One electron on the bare nuclei of C₅H₆OS (SMILES CSc1ccoc1)

The 13 nuclei of C₅H₆OS are fixed by this idealized Z-matrix, in bohr and degrees:
C1
S2 C1 3.4
C3 S2 3.3 C1 103
C4 C3 2.65 S2 124 C1 180
C5 C4 2.6 C3 106 S2 180
O6 C5 2.55 C4 110 C3 0
C7 O6 2.55 C5 107 C4 0
H8 C1 2.05 S2 111 C3 −60
H9 C1 2.05 S2 111 C3 60
H10 C1 2.05 S2 109 C3 180
H11 C4 2.05 C3 128 S2 0
H12 C5 2.05 C4 134 C3 180
H13 C7 2.05 C3 135 S2 0
One nonrelativistic electron in ℝ³ has H = −½Δ − Σ Zᵢ/rᵢ in atomic units. We enclose the deepest levels of this ion, C₅H₆OS⁵⁹⁺.

Bounds are rounded outwards (lower ones down, upper ones up). Percentages come from the printed numbers.

Near a nucleus Z, the other 12 attract by Φ + U₁ + U₂ + …, where the multipole Uₗ has the angular mean square (Mₗrˡ)²/(2l+1), so M₁ is the field. Its 1s level should be near e = −Z²/2 − Φ. Distances are shown rounded, but all sums use them unrounded.
S2: Φ = 6/3.4 + 6/3.3 + 6/5.26 + 6/7.39 + 8/7.43 + 6/5.32 + 2×1/4.56 + 1/4.51 + 1/5.87 + 1/9.37 + 1/6.21 ≈ 8.839, so e ≈ −136.839. The fields, 0.55 from C3, 0.52 from C1, 0.22 from C4, 0.21 from C7 and 8 more, combine to M₁ = 1.26; M₂ = 0.260 and M₃ = 0.090.

Cutting space into disjoint balls and their exterior, with Neumann conditions, lowers every level. For a nucleus alone in a ball of radius d, the slopes of hydrogen's regular s and p solutions at Zd give floors, in units of Z²: S (d = 0.9) has its first two levels above −0.501×256 and −0.127×256; O (d = 0.6) has no level under −0.509×64; C (d = 0.7) has no level under −0.522×36; H (d = 0.6) has no level under −2.557. In O6's ball the others attract by at most Σ Z/(distance − 0.6) ≈ 6/7.79 + 16/6.83 + 6/3.61 + 6/3.62 + 2×6/1.95 + 2×1/7.54 + 1/9.82 + 1/5.59 + 1/3.31 + 1/3.28, which rounds up to 13.8. The exterior's potential is harmonic, so it is lowest on some ball's surface. For each ball, here are that attraction, the floors under its first two levels, and the floor under the potential on its surface.
ball | others | first | second | surface
C1 | 13.7 | −32.5 | – | −22.3
S2 | 11.2 | −139.5 | −43.8 | −29.0
C3 | 19.1 | −37.9 | – | −27.7
C4 | 16.2 | −35.0 | – | −24.8
C5 | 15.7 | −34.5 | – | −24.3
O6 | 13.8 | −46.4 | – | −27.2
C7 | 17.4 | −36.2 | – | −26.0
H13 (the worst H) | 15.4 | −18.0 | – | −17.1
So at most one level lies under ρ = −46.4, set by O6's first level, and the ground energy is at least −139.5, against −1800 for the united atom. The balls tried give no ρ a full hartree above the 1s levels of C and O, so those aren't enclosed.

With that count, Temple's lower bound lies about σ²/(−46.4 − e) under the energy of a trial function with variance σ². A plain 1s has σ² ≈ M₁²/Z² + 9M₂²/2Z⁴ + 45M₃²/Z⁶. The factor 1 + Σ Uₗ(1/(lZ²) + r/((l+1)Z)), over l ≤ L, cancels those multipoles and gains about 9M₁²/4Z⁴ + 15M₂²/2Z⁶ + 525M₃²/8Z⁸.
S2: σ² ≈ 1.26²/256 + 0.260²/14564 + 0.090²/372827 ≈ 0.0062, and with every remainder bounded it is at most 0.0063, costing 0.0063/90.4 = 7.0×10⁻⁵. Polarizing gains 5.5×10⁻⁵ + 3.0×10⁻⁸ + 1.2×10⁻¹⁰, and leaves σ² ≤ 4.9×10⁻⁶, 4.5×10⁻⁸, 2.2×10⁻⁸ for L = 1, 2, 3.

Temple's and Ritz's bounds take 0.1 s of interval arithmetic. The table has the level's enclosure without polarization, its widths before rounding as L grows, and the best enclosure.
level | near | L=0 | widths at L=1, 2, 3 | best | width/Φ
1 | S2 | [−136.839051, −136.838981] | 5×10⁻⁸, 5×10⁻¹⁰, 2×10⁻¹⁰ | [−136.839035671, −136.839035670] | 1×10⁻⁸%

To more digits S2's e is in [−136.8389811, −136.8389810], so level 1 lies between 5.45×10⁻⁵ and 5.47×10⁻⁵ below it. The balls' −139.5 was 1.9% too low.